First hole band in a continuum model of MoSe₂/WS₂ at 1°

Take a moiré period of 7.5 nm and a mass of 0.6 mₑ, rounded so that a wave p = (h, j), in reciprocal vectors 60° apart, costs 59|p|² = 59(h² + hj + j²) meV. Summing over g = (1, 0), (−1, 1), (0, −1), and with illustrative couplings, one valley's holes see −22 Σ cos(g·r + 140°). K is (1/3, 1/3). With bands E₁(k) ≤ E₂(k) ≤ …, bound the first one's width W and the gap Δ = min E₂ − max E₁.

Bounds not marked as approximate are rounded outwards (lower ones down, upper ones up), scaled squared distances up and margins down. Percentages and bounds on W and Δ come from the printed numbers.

The potential is at least −62.1, so H ≥ 59|p|² − 62.1. Using that on the waves beyond a cutoff, in the Schur complement, gives a lower matrix to set against Ritz's. At Γ and ±K, combine each wave with its turns by 120°, which takes (1, 0) to (−1, 1), and by 240°, weighted by 1, ωᵐ and ω²ᵐ, with ω = exp(2πi/3). H conserves this rotation index m, and the waves with |p|² ≤ 1/3 give these small matrices:

k | m | diagonal entry | lowest level ≤ | with more waves
Γ | 0 | 0 | 0 | [−13.48, −13.47]
Γ | 1 | – | – | [44.77, 44.78]
Γ | 2 | – | – | [44.77, 44.78]
K | 0 | 59/3 − 22 cos 140° ≈ 36.52 | 36.52 | [28.19, 28.20]
K | 1 | 59/3 − 22 cos 260° ≈ 23.49 | 23.49 | [20.64, 20.65]
K | 2 | 59/3 − 22 cos 20° ≈ −1.007 | −1.00 | [−8.57, −8.56]

Time reversal gives −K the levels of K, with m = 1 and 2 exchanged. In the whole zone |k| ≤ 1/√3, and one lower matrix serves for all levels below 46 if the omitted waves lie higher:

waves | omitted waves at least | upper − lower for E₁ and E₂ at the corners
13 | 59(√4 − 1/√3)² − 62.1 ≈ 57 | up to about 17
19 | 59(√7 − 1/√3)² − 62.1 ≈ 190 | up to about 0.093
37 | 59(√12 − 1/√3)² − 62.1 ≈ 430 | up to about 0.00018

The symmetry k → −k, the rotations and a mirror with complex conjugation leave 1/12 of the zone, a triangle with corners Γ = (0, 0), M = (1/2, 0) and K = (1/3, 1/3). Cut it into cells, and let μ ≤ E₁ be the lower matrix's least eigenvalue. For any point c, μ − 59|k − c|² is concave in k, so its least value at the corners bounds the whole cell. With rounded entries, four triangles give E₁ ≥ −13.74:

corners | μ there | c | 59 × squared distance to c | least difference
Γ, (1/4, 0), (1/12, 1/12) | −13.48, −11.61, −12.81 | (0.06, 0) | 0.22, 2.13, 0.56 | −13.74
(1/12, 1/12), (1/4, 0), (1/6, 1/6) | −12.81, −11.61, −11.08 | (0.09, 0.08) | 0.01, 1.14, 1.19 | −12.82
(1/6, 1/6), M, K | −11.08, −9.21, −8.57 | (0.27, 0.14) | 0.51, 2.38, 3.17 | −11.74
(1/4, 0), M, (1/6, 1/6) | −11.61, −9.21, −11.08 | (0.27, 0.05) | 0.24, 2.60, 0.73 | −11.85

From above, freeze each cell's lowest state at its centre. Its energy is convex in k, so the corners prove E₁ ≤ −6.41, as the worst cell keeps the better bound that the same test gave on a larger cell, from which it was cut:

corners | frozen state's energy there | bound kept from a larger cell
Γ, (1/4, 0), (1/6, 1/6) | −12.56, −11.27, −10.44 | –
(1/6, 1/6), (1/3, 1/12), K | −9.85, −9.42, −5.92 | −6.41 on (1/6, 1/6), M, K
(1/4, 0), M, (1/6, 1/6) | −11.06, −6.63, −10.35 | –
(1/3, 1/12), M, K | −9.03, −8.34, −6.59 | –

E₂ is bounded from below like E₁, after adding to the lower matrix a large multiple of the projector on the centre's lowest state, which has rank one. Conversely, E₁ ≤ −13.47643 at Γ, E₁ ≥ −8.56821 at K and E₂ ≤ 19.19083 at M, so Δ ≤ 27.75904 and W ≥ 4.90822. The slack is the distance to that, as a share of it. Now bisect the worst cell repeatedly, each half keeping its parent's bound if that is better. Here the corner values and distances aren't rounded.

triangles, at most | min E₁ ≥ | max E₁ ≤ | min E₂ ≥ | W ≤ | slack | time
4 | −13.70 | −6.41 | 17.70 | 7.29 | 49% | 92 ms
16 | −13.48 | −8.43 | 19.16 | 5.05 | 2.9% | 0.4 s
64 | −13.47649 | −8.56803 | 19.19069 | 4.90846 | 0.0049% | 1.3 s

So 4.90822 ≤ W ≤ 4.90846 and 27.75872 ≤ Δ ≤ 27.75904 meV. The band is isolated, with Δ/W ≥ 5.6, and has m = 0, 2 and 1 at Γ, K and −K.

As the amplitude varies from its 22 meV, these are the lowest state's m and the least margin by which it lies below the next:

amplitude | Γ | K | −K
2 | 0, by 57 | 2, by 2.2 | 1, by 2.2
6 | 0, by 54 | 2, by 7.1 | 1, by 7.1
20 | 0, by 56 | 2, by 26 | 1, by 26
60 | 0, by 83 | 2, by 77 | 1, by 77